13 repelling beads joined by 14 springs into two beads bridged by strands of 4, 5 and 5 springs

Classical beads a to m move in a plane. Each of the springs ab, ai, bc, bm, cd, de, ef, fg, fj, gh, hi, jk, kl, lm has the energy r²/2, and each of the 78 pairs of beads adds 1/r, r being their distance. Springs can cross. Enclose the lowest energy E₀.

Bounds are rounded outwards (lower ones down, upper ones up), the best c down, and energies in other dimensions up. Unless stated otherwise, gaps come from the printed bounds.

For any w > 0, 1/r ≥ m(w) − wr²/2 with m = (3/2)w^(1/3), and equality at w = 1/r³. Giving each pair a weight w leaves Σ m(w) plus a quadratic form in the positions, with the matrix Ω = L − L(w), where L is the springs' graph Laplacian and L(w) that of the weights. So Ω ⪰ 0 proves E₀ ≥ Σ m(w).

Equal weights. The degrees are 2, 3, 2, 2, 2, 3, 2, 2, 2, 2, 2, 2, 2, and det(λ − L) = λ(λ² − 3λ + 1)(λ² − 5λ + 5)(λ⁴ − 10λ³ + 33λ² − 40λ + 13)². Its lowest nonzero root, 0.382, must cover the eigenvalue 13w of L(w), so w = 0.02938 (rounded down) and E₀ ≥ 36.10.

Paths. There are 14, 17, 20, 23, 4 pairs at graph distances D = 1, 2, 3, 4, 5. Try w = c/D³. By Cauchy–Schwarz a pair's r² is at most D times the sum of r² along a shortest path, so it loads each spring there by c/D², shared equally among such paths. The loads, divided by c, are
ab bm fg fj: 1 + 3/4 + 5/9 + 7/16 + 2/25 = 2.8231
bc ef: 1 + 3/4 + 5/9 + 7/16 = 2.7431
ai gh jk lm: 1 + 2/4 + 4/9 + 6/16 + 2/25 = 2.3994
cd de: 1 + 2/4 + 4/9 + 7/16 = 2.3819
hi kl: 1 + 2/4 + 3/9 + 6/16 + 2/25 = 2.2883
Loads up to 1 keep Ω ⪰ 0, so c ≈ 0.3542. The unrounded c gives m ≈ 1.0613, 0.5307, 0.3538, 0.2653, 0.2123 and E₀ ≥ 37.90. Testing Ω directly allows c = 0.4637, for 41.46.

Free weights. E is convex in the Gram matrix of the beads, so its minimum in 12 dimensions is easy to find, and its unrounded distances give the best w, here rounded down.
pairs | D | r | w | m | r in 2D
ab bm fg fj | 1 | 1.518 | 0.285 | 0.9871 | 1.67
ai gh jk lm | 1 | 1.394 | 0.369 | 1.0759 | 1.52
bc ef | 1 | 1.474 | 0.311 | 1.0163 | 1.06
cd de | 1 | 1.376 | 0.383 | 1.0893 | 1.18
hi kl | 1 | 1.360 | 0.397 | 1.1024 | 1.50
ac cm eg ej | 2 | 2.488 | 0.0649 | 0.6028 | 1.80
ah gi jl km | 2 | 2.543 | 0.0608 | 0.5898 | 2.85
am gj | 2 | 2.686 | 0.0516 | 0.5584 | 3.27
bd df | 2 | 2.648 | 0.0538 | 0.5663 | 2.24
bi bl fh fk | 2 | 2.744 | 0.0483 | 0.5463 | 2.99
ce | 2 | 2.512 | 0.0631 | 0.5972 | 2.37
ad dg dj dm | 3 | 3.379 | 0.0259 | 0.4438 | 2.53
ag jm | 3 | 3.326 | 0.0271 | 0.4506 | 3.87
al gk hj im | 3 | 3.726 | 0.0193 | 0.4024 | 4.39
be cf | 3 | 3.361 | 0.0263 | 0.4461 | 3.42
bh bk fi fl | 3 | 3.532 | 0.0227 | 0.4247 | 3.96
ci cl eh ek | 3 | 3.397 | 0.0255 | 0.4415 | 2.63
ae cg cj em | 4 | 3.813 | 0.018 | 0.3931 | 3.52
af bg bj fm | 4 | 3.793 | 0.0183 | 0.3953 | 4.48
ak gl hm ij | 4 | 4.290 | 0.0126 | 0.3490 | 5.01
bf | 4 | 3.633 | 0.0208 | 0.4125 | 4.48
ch ck ei el | 4 | 3.867 | 0.0172 | 0.3872 | 3.23
dh di dk dl | 4 | 3.848 | 0.0175 | 0.3894 | 2.70
hk il | 4 | 4.445 | 0.0113 | 0.3366 | 5.18
aj gm | 5 | 4.275 | 0.0127 | 0.3500 | 5.07
hl ik | 5 | 4.648 | 0.00995 | 0.3226 | 5.40
Ω has the diagonal 1.035, 1.84, 0.965, 0.953, 0.965, 1.84, 1.035, 0.989, 0.989, 1.035, 0.989, 0.989, 1.035, and exact elimination finds only the positive pivots 1.03, 1.35, 0.653, 0.425, 0.250, 0.462, 0.557, 0.429, 0.004, 0.140, 0.02, 0.01. So E₀ ≥ 43.20. Weights of 14 digits (0.02 s) give 43.22, and with the best of 150 descents in 2D,
43.22 ≤ E₀ ≤ 44.83.

Relative to the upper bound, the gap is 19% with equal weights, 15% with paths, 7.5% with the best c and 3.6% with free weights. The relaxed optimum spans 3 dimensions (numerically), with Σx² = 27.0, 22.7, 14.0 along its principal axes. The trial has Σx² = 37.6, 30.0. Of the gap, from unrounded values, 10.3% is the quadratic form Ω, and the tangents lose 89.7%, led by the rows of ac (14.5%), bc (13.0%) and dh (11.2%). The best energies found in 1D (69.50) and in 3D (43.23) obey the same bound.